Rydberg blockade on a king's graph with vacancies (9 atoms), at detuning Δ = 2

9 atoms sit on a square grid of spacing 1 (dots are empty):
  1  2  3  4
  5  6  7  8
  .  9  .  .
A radius of 1.6 blockades 19 pairs: 1–2, 1–5, 1–6, 2–3, 2–5, 2–6, 2–7, 3–4, 3–6, 3–7, 3–8, 4–7, 4–8, 5–6, 5–9, 6–7, 6–9, 7–8, 7–9. No such pair may be doubly excited. In units of half the Rabi frequency, H = −Σ σˣᵢ − Δk on the allowed configurations, where k counts excited atoms and Δ = 2. Bound the lowest energy E₀.

Bounds, including those on Hψ/ψ, ⟨k⟩ and the cliques' levels, are rounded outwards (lower ones down, upper ones up). Widths come from the printed bounds.

Keeping the blockade only inside the cliques {1,2,5,6}, {3,4,7,8}, {9} enlarges the space, which can only lower the energy. Each clique is then a superatom whose drive grows as √size, with lowest level −(2 + √(4 + 4×4))/2 > −3.237 and −(2 + √(4 + 4×1))/2 > −2.415, so E₀ ≥ −2×3.237 − 2.415 = −8.889.

Off-diagonal elements are ≤ 0, so E₀ ≥ min Hψ/ψ for any ψ > 0 (Barta). The N(k) configurations with k excitations leave at most F(k) atoms free to be excited. Take ψ = 1ᵏ. Then Hψ/ψ (last column) is lowest for an excited set that leaves the most free:
k | N | such a set | its free atoms | F | −k − 2k − F ≥
0 | 1 | {} | {1…9} | 9 | −9
1 | 9 | {1} | {3,4,7,8,9} | 5 | −8
2 | 17 | {1,9} | {3,4,8} | 3 | −9
3 | 5 | {1,3,9} | {} | 0 | −9
So this ψ gives E₀ ≥ −9.00. From above, ψ = 1.6ᵏ weights the rows by N×2.56ᵏ ≈ 1, 23.0, 111, 83.9. The unrounded weights give ⟨k⟩ ≥ 2.268, so E₀ ≤ −(2 + 2/1.6)⟨k⟩ ≤ −7.37.

Now let ψ be any function of k. Barta gives E₀ ≥ −8.86 if every ratio r(k) = ψ(k+1)/ψ(k) has F(k)r(k) ≤ 8.86 − 2k − k/r(k−1). Rounding each down:
  r(0) = 8.86/9 → 0.984
  r(1) = (8.86 − 2 − 1/0.984)/5 → 1.168
  r(2) = (8.86 − 4 − 2/1.168)/3 → 1.049
and finally 8.86 − 6 − 3/1.049 ≈ 0.00013 ≥ 0. This is a tridiagonal eigenproblem with squared off-diagonals (k+1)F(k) = 9, 10, 9. Rayleigh's upper bound replaces F(k) by its mean (k+1)N(k+1)/N(k), giving 9, 2²×17/9 ≈ 7.56, 3²×5/17 ≈ 2.65.

Or each excited atom brings its own factor:
atoms | neighbours | factor | true occupation ≈
1 | 1: {2,5,6} | 1.23 | 0.54
4, 8 | 4: {3,7,8} | 1 | 0.31
9 | 9: {5,6,7} | 1.73 | 0.83
5 | 5: {1,2,6,9} | 0.46 | 0.005
2 | 2: {1,3,5,6,7} | 1.23 | 0.23
3 | 3: {2,4,6,7,8} | 1 | 0.13
6 | 6: {1,2,3,5,7,9} | 0.29 | 0.003
7 | 7: {2,3,4,6,8,9} | 0.46 | 0.003
Of the 32 configurations, none is worse than the first of these three:
  {4,6} excited, none free: −4 − 1/1 − 1/0.29 ≥ −8.449
  none excited, all free: −2×1.23 − 3×1 − 2×0.46 − 0.29 − 1.73 ≥ −8.400
  {2,4,9} excited, none free: −6 − 1/1.23 − 1/1 − 1/1.73 ≥ −8.392
So E₀ ≥ −8.449, against −9.00 with one factor.

Barta's and Rayleigh's bounds, each optimized separately, with parameters counted after symmetry and widths relative to the 2.04669 that driving provably gains below −6:
  ψ(k), from the two tridiagonal eigenvalues (3 parameters): [−8.8592, −7.5082], 66%
  a factor per excited atom (8 parameters): [−8.3922, −8.0318], 18%
  × a function of k (10 parameters): [−8.2314, −8.0341], 9.6%
  × a factor per free atom (16 parameters): [−8.0723, −8.0463], 1.3%
  × pair factors at distance 2 in the blockade graph (22 parameters): [−8.04681, −8.04669], 0.0059%
  eigenvector (all 32 configurations): [−8.04670, −8.04669]

Eigenvectors also give E₀ ≥ −7.4675 at Δ = 1.75 and −8.6477 at 2.25. By concavity in Δ, the ground state's ⟨k⟩ lies between 4(8.04669 − 7.4675) = 2.31676 and 4(8.6477 − 8.04669) = 2.40404. So a measurement finds one of the 5 maximum independent sets with probability ≥ ⟨k⟩ − 2 ≥ 0.31676 (numerically 0.49).